Can H₇⁶⁺ as a piece of the triangular lattice hold together at any size?

Nuclei 1–7, each of charge 1, are fixed in the xy plane at (0,2), (1,1), (2,0), (2,2), (2,4), (3,3) and (4,2), with x in units of 0.5a and y in units of 0.5a√3. An electron in ℝ³, at distances r₁, …, r₇ from them, has H = −½Δ − 1/r₁ − … − 1/r₇ in atomic units. Does its ground energy E(a), plus the nuclear repulsion, ever fall below hydrogen's −0.5? If the charges are multiplied by t, below which t* does some size fall under the scaled atom's −0.5t²?

Bounds are rounded outwards (lower ones down, upper ones up), with coefficients of −1/a² rounded up and sizes after "up to" rounded down. The gap comes from the printed bounds.

The point group C₂h makes the sites within {1,7}, {2,6} and {3,5} equivalent. The repulsion is u/a with u = 8/1 + 4/1.73 + 6/2 + 2/2.65 + 1/3.46, which with exact distances is between 14.3 and 14.4. So H₇⁶⁺ can be bound only where B = a(−0.5 − E) exceeds u.

Large a. For any vector field F, ‖∇ψ + Fψ‖² ≥ 0 shows that E is above the least value of W = potential + ½div F − ½F². Take F radial, of size Z(1 − r²/(0.5a)²), within 0.5a of each nucleus Z, and zero elsewhere. There the other charges Z′, at distances xa, attract by at most Φ/a + Gr/a², with Φ = Σ Z′/x and G = Σ Z′/(x(x − 0.5)). So W ≥ −Z²/2 − Φ/a − Gr/a² + (Z²r²/2 − 2Zr)/(0.5a)². Minimizing over r leaves −Z²/2 − Φ/a − (2 + 0.25G/Z)²/(0.5a²). Outside, W is harmonic, and it jumps up on leaving a sphere, so it is no lower. With exact distances and Φ and G rounded up, E is above the least of these:
site 1: Φ = 2/1 + 1/1.73 + 3/2 ≈ 4.08 and G = 2/(1×0.5) + 1/(1.73×1.23) + 3/(2×1.5) ≈ 5.47, giving −0.5 − 4.08/a − 22.7/a²;
site 2: Φ = 3/1 + 1/1.73 + 1/2 + 1/2.65 ≈ 4.46 and G = 3/(1×0.5) + 1/(1.73×1.23) + 1/(2×1.5) + 1/(2.65×2.15) ≈ 6.98, giving −0.5 − 4.46/a − 28.1/a²;
site 3: Φ = 1/1 + 1/1.73 + 2/2 + 1/2.65 + 1/3.46 ≈ 3.25 and G = 1/(1×0.5) + 1/(1.73×1.23) + 2/(2×1.5) + 1/(2.65×2.15) + 1/(3.46×2.96) ≈ 3.41, giving −0.5 − 3.25/a − 16.3/a²;
site 4: Φ = 4/1 + 2/1.73 ≈ 5.16 and G = 4/(1×0.5) + 2/(1.73×1.23) ≈ 8.94, giving −0.5 − 5.16/a − 35.9/a².

Small a. E rises with a (Lieb–Simon) from the united atom's −24.5, so B ≤ u up to a = 14.3/24 ≥ 0.59. Birman–Schwinger floors carry that on. They keep 3 shells of Sturmians a site, and overstate the attraction by giving all later shells the next one's strength, 1/4:
E(0.59) ≥ −7.74 covers a ≤ 14.3/7.24, so up to 1.9.
E(1.9) ≥ −3.67 covers a ≤ 14.3/3.17, so up to 4.5.
From 4.5 on, the large-a formula gives B ≤ 13.2 ≤ 14.3. So no size of this H₇⁶⁺ is bound. With 1 and 2 shells the steps only get to 1.8 and 3.5. It takes 2 steps with 3 shells (40 ms) and 2 steps with 4 shells (60 ms).

Charges times t, at size a/t, have t² times the energy and t³ times the repulsion, so t* = sup B/u. (Below it the cluster beats one atom and bare nuclei, though it may still break up in other ways.) The floors below use 11 shells, or where starred Neumann bracketing with a sphere around each nucleus. Between rows E rises, and a²E lies above its chord, being a minimum of functions linear in a. That gives a ceiling on B throughout the stretch from the row before. The last column, from Gaussians, is uncertified.
a | E ≥ | B ≤ | B ≤, throughout | B ≈
0.5 | −8.541 | 4.03 | 4.28 | 4.02
1 | −5.279 | 4.78 | 4.78 | 4.78
1.5 | −3.888 | 5.09 | 5.09 | 5.08
2 | −3.108 | 5.22 | 5.22 | 5.21
2.5 | −2.609 | 5.28 | 5.28 | 5.26
3 | −2.263 | 5.29 | 5.30 | 5.26
4 | −1.823 | 5.30 | 5.33 | 5.23
5 | −1.566 | 5.33 | 5.35 | 5.19
6 | −1.408 | 5.45 | 5.45 | 5.17
8 | −1.243 | 5.95 | 5.95 | 5.16
10 | −1.171 | 6.71 | 6.71 | 5.16
12 | −1.140 | 7.68 | 7.68 | 5.15
15 | −0.9847* | 7.28 | 7.68 | 5.15
Beyond 15, the large-a formula gives B ≤ 7.56. At a = 2.5 a Sturmian trial function has E ≤ −2.592, so B reaches 5.23. The ceiling 7.68 comes from 12 ≤ a ≤ 15, where B is really about 5.15, so most of the slack there is in the floors. So 5.23/14.4 ≤ t* ≤ 7.68/14.3, or t* is in [0.363, 0.538], a gap of 48% of the lower end.